The first gap of a non-separable two-dimensional optical lattice, without searching the zone

An atom in the infinite continuum has H = −(∂x² + ∂y²) + V, of period 2π in each coordinate, with

V = −C₁ − 0.6 C₂ + 0.2 C₃
C₁ = cos x
C₂ = cos y
C₃ = cos x cos y

All quantities are dimensionless, and Eₙ(k) is the nth Bloch level. Bound Δ = min E₂(k) − max E₁(k).

Bounds are rounded outwards (lower ones down, upper ones up). Percentages and bounds on Δ come from the printed numbers.

First compare with separable potentials. For factors in [−1, 1], a product falls short of 1 by at most the sum of their shortfalls, and is at most the mean of their squares. Both bounds are exact at the origin:

−1 + cos x + cos y ≤ C₃ ≤ 1/2 + (1/4) cos 2x + (1/4) cos 2y
V ≥ V₋ = −0.2 − 0.8 cos x − 0.4 cos y
V ≤ V₊ = 0.1 − cos x + 0.05 cos 2x − 0.6 cos y + 0.05 cos 2y

Their bands are sums of one-dimensional bands, whose edges are periodic or antiperiodic levels. Leaving out the constants:

axis | V₋: band 1 starts above | V₋: band 2 starts above | V₊: band 1 ends below
x | −0.262 | 0.554 | −0.337
y | −0.076 | 0.427 | −0.082

So E₁ ≤ 0.1 − 0.337 − 0.082 = −0.319 and, exciting along y, E₂ ≥ −0.2 − 0.262 + 0.427 = −0.035. That proves Δ ≥ 0.284.

Next put walls at x, y = ±π. Every Bloch state is allowed by free (Neumann) walls, and every state within hard (Dirichlet) walls obeys any Bloch condition. So at all k, E₂ is at least the second free level N₂, and E₁ at most the first hard level D₁. The box's states separate by parity. Term by term V ≥ −(1×1 + 0.6×1 + 0.2×1) = −1.8, and subdividing the cell proves V ≥ v = −1.41.

The factor cosⁿ(x/2) vanishes on the walls, and has ⟨−∂x²⟩ = n²/(8n − 4) and ⟨cos hx⟩ = n!²/[(n − h)!(n + h)!]. The product with n = 2 and 1 has kinetic energy 1/3 + 1/4, and ⟨C₁⟩ = 2/3, ⟨C₂⟩ = 1/2 and ⟨C₃⟩ = 1/3. So D₁ ≤ −0.316.

N₂ is the least of the second all-even free level and the other parities' lowest ones. To see how one is bounded, take the lowest that is odd only in y.

function | kinetic energy t | mean square
f₁ = sin(y/2) | 0.25 | 1/2
f₂ = cos x sin(y/2) | 1.25 | 1/4
f₃ = sin(3y/2) | 2.25 | 1/2
f₄ = cos x sin(3y/2) | 3.25 | 1/4
f₅ = cos 2x sin(y/2) | 4.25 | 1/4
f₆ = cos 2x sin(3y/2) | 6.25 | 1/4

C₁f₁ = f₂
C₂f₁ = −(1/2) f₁ + (1/2) f₃
C₃f₁ = −(1/2) f₂ + (1/2) f₄
Vf₁ = 0.3 f₁ − 1.1 f₂ − 0.3 f₃ + 0.1 f₄
C₁f₂ = (1/2) f₁ + (1/2) f₅
C₂f₂ = −(1/2) f₂ + (1/2) f₄
C₃f₂ = −(1/4) f₁ + (1/4) f₃ − (1/4) f₅ + (1/4) f₆
Vf₂ = −0.55 f₁ + 0.3 f₂ + 0.05 f₃ − 0.3 f₄ − 0.55 f₅ + 0.05 f₆

Orthogonal to f₁ and f₂, H ≥ t + v ≥ 2.25 − 1.41 = 0.84. So E = 0.03 is a lower bound if the Schur complement of H − E on f₁ and f₂ is nonnegative. Each other function lowers that by at most the product of its couplings over t + v − E, which leaves 1/2 × [[a, b], [b, c]], with
a = 0.52 − 0.09/0.81 − 0.005/1.81 ≥ 0.406
c = 0.76 − 0.0025/0.81 − 0.045/1.81 − 0.15125/2.81 − 0.00125/4.81 ≥ 0.677
|b| = |−0.55 + 0.015/0.81 + 0.015/1.81| ≤ 0.524
As a > 0 and ac ≥ b², this level is at least 0.03. That is above the −0.035 from V₋.

In large bases of sines and cosines, Ritz's method and a Schur complement, with V ≥ −1.41 on the omitted functions, give:

walls | first function | its energy | lowest level | second level
free | 1 | 0 | [−0.486, −0.485] | [0.699, 0.700]
free | sin(y/2) | 0.55 | [0.07702, 0.07703] | –
free | sin(x/2) | 0.75 | [0.417, 0.418] | –
free | sin(x/2) sin(y/2) | 1.35 | [1.101, 1.102] | –
hard | cos(x/2) cos(y/2) | −0.25 | [−0.35561, −0.35560] | –

So N₂ ≥ 0.07702, from the sin(y/2) level, D₁ ≤ −0.35560, and Δ ≥ 0.43262. Conversely, E₂ ≤ 0.07703 at k = (0, 1/2) and E₁ ≥ −0.35561 at (1/2, 1/2), so Δ ≤ 0.43264. Reflected in the walls, a box's states are Bloch states, and here the walls lose nothing within the precision. Smaller bases, with at least one function for each level, fall short of that upper bound on Δ as follows.

kinetic energy up to | free functions | N₂ ≥ | D₁ ≤ | Δ ≥ | relative shortfall | time
1 | 6 | −0.68 | −0.24 | −0.44 | 202% | 10 ms
2.5 | 13 | 0.058 | −0.354 | 0.412 | 4.8% | 16 ms
5 | 22 | 0.0769 | −0.3545 | 0.4314 | 0.29% | 7 ms
10 | 39 | 0.07702 | −0.35560 | 0.43262 | 0.0046% | 8 ms

Moving one pair of walls to 0 and 2π gives N₂ ≥ −0.449 and D₁ ≤ 0.482 for x; N₂ ≥ −0.395 and D₁ ≤ 0.105 for y. Each of these fails to separate the bands.